¹⁰⁷I in the g9/2–d5/2 shell model with a Gaussian force

¹⁰⁷I is modelled as 13 protons and 14 neutrons outside an inert ⁸⁰Zr core, in the finite basis of the orbits 0g9/2 and 1d5/2 at ε = 0 and 3 MeV. They interact only through the force v exp(−r₁₂²/(0.6 b)²), for oscillator orbitals of length b, with v = −60, −60, 0 and 0 MeV in triplet-even, singlet-even, triplet-odd and singlet-odd states. Bound the ground-state energy E, the lowest of 4,908 levels.

After allowing for any numerical error, bounds are rounded outwards (lower ones down, upper ones up). Gaps come from the printed numbers, and each set of other percentages is rounded to sum to 100%, counting any unlisted rest.

Diagonal elements of the interaction V, in MeV:
g9/2–g9/2, J = 0…9: −1.54, −0.84, −0.47, −0.43, −0.25, −0.36, −0.16, −0.43, −0.11, −0.99
g9/2–d5/2, J = 2…7: −0.46, −0.41, −0.11, −0.44, −0.06, −0.94 (T = 0) and −0.68, −0.06, −0.26, −0.02, −0.15, 0 (T = 1)
d5/2–d5/2, J = 0…5: −1.13, −0.63, −0.32, −0.43, −0.16, −0.80
Between J = 0 pairs in g9/2, d5/2, V ≈ [−1.54, −0.60; −0.60, −1.13].

Average over all determinants of protons (g9/2)¹⁰ (d5/2)³, neutrons (g9/2)¹⁰ (d5/2)⁴. Pair counts times means of the unrounded V, isospin 0 then 1, are 55·(−0.63330) + 135·(−0.22413) for g9/2–g9/2, 35·(−0.43432) + 105·(−0.13750) for g9/2–d5/2 and 7·(−0.65494) + 14·(−0.27860) for d5/2–d5/2. With Σε = 21, this centroid gives E ≤ −82.21.

H is the sum over 351 pairs of V + (ε₁ + ε₂)/26, whose lowest eigenvalues, with their (J, T), are at least −1.905 (0, 1), −1.012 (7, 0), −1.011 (1, 0) and −0.991 (9, 0). So E ≥ 351·(−1.905) ≥ −668.66. By Sasaki's bound one pair state holds at most (27 − 1)/2 = 13 pairs, so filling the multiplets gives E ≥ 39·(−1.905) + 195·(−1.012) + 39·(−1.011) + 78·(−0.991) ≥ −388.37.

Minimizing ⟨H⟩ over two-body density matrices that obey necessary conditions gives a lower bound. Coupled to good angular momentum, the matrix has 44 entries, with ⟨T²⟩ ≥ 3/4. D, Q and G require ⟨O†O⟩ ≥ 0 for O = aa, a†a† and a†a, and T1 and T2 require ⟨O†O + OO†⟩ ≥ 0 for a†a†a† and a†a†a, in blocks labelled by the rank and isospin of O. Where a row's optimum clearly violates a block not yet imposed, one is named.
conditions | blocks, largest size | E ≥ | gap | violated eigenvalue | time
D | 16, 3 | −668.46 | 30434% | G(1, 0): −25 | 20 ms
DQ | 32, 3 | −91.79 | 399% | G(1, 0): −1.1 | 40 ms
DG | 36, 4 | −86.37 | 117% | Q(6, 0): −0.073 | 50 ms
DQG | 52, 4 | −85.18 | 55% | T2(1/2, 1/2): −0.10 | 70 ms
+T1 | 76, 16 | −85.15 | 53% | T2(1/2, 1/2): −0.079 | 0.2 s
+T2 | 103, 50 | −84.81 | 35% | – | 0.7 s
From above, Hartree–Fock (0.3 s) gives −83.35 and diagonalization (4,908 states, 2 s) gives −84.13. So −84.81 ≤ E ≤ −84.13 MeV, with the lower bound from the +T2 row, whose own certificate isn't printed. Gaps to that upper bound are shares of 1.92 MeV, the trial state's gain below the centroid.

In the trial state, the DQG certificate's squares make up its gap of 1.05 MeV (G 69%, Q 31%). Of its 20 G blocks, these matter most. Listed, from unrounded values, are the lowest eigenvalue at the DQ optimum, the MeV lost if the block is dropped, its squares' value in the trial state, and the main transitions in its leading square.
block | eigenvalue | loss | value | transitions
(3, 0) | −1.08 | 0.53 | 0.15 | 43% g9/2→g9/2, 34% d5/2→g9/2, 23% d5/2→d5/2
(5, 0) | −1.08 | 0.27 | 0.39 | 37% g9/2→g9/2, 36% d5/2→d5/2, 27% d5/2→g9/2
(1, 0) | −1.08 | 0.26 | 0.07 | 78% g9/2→g9/2, 22% d5/2→d5/2
(2, 0) | −0.27 | 0.071 | 0.03 | 96% d5/2→g9/2
(4, 0) | −0.27 | 0.038 | 0.05 | 97% d5/2→g9/2
(2, 1) | −0.02 | 0.020 | 0.01 | 93% d5/2→g9/2, 7% g9/2→g9/2
(7, 0) | −0.27 | 0.010 | 0.01 | 97% d5/2→g9/2

The orbits' occupations (uncertified), and the number of pairs in the fullest J = 0 isotriplet, with I the total spin:
optimum | g9/2 | d5/2 | pairs | ⟨I²⟩
DQ | 19.34 | 7.66 | 11.14 | −163.1
DQG | 19.90 | 7.10 | 3.37 | 0.0
+T1 | 19.86 | 7.14 | 3.45 | 0.04
+T2 | 19.92 | 7.08 | 3.23 | 0.2
Hartree–Fock | 20.00 | 7.00 | 3.00 | 13.5
diagonalization | 19.95 | 7.05 | 3.04 | 8.8
The +T2 optimum is still no state, as an odd number of nucleons has ⟨I²⟩ ≥ 3/4.

With ⟨H⟩ ≤ −84.13 added, the last rung proves that the lowest state has, on average, 19.46 to 20.00 nucleons in g9/2 and 6.99 to 7.54 in d5/2.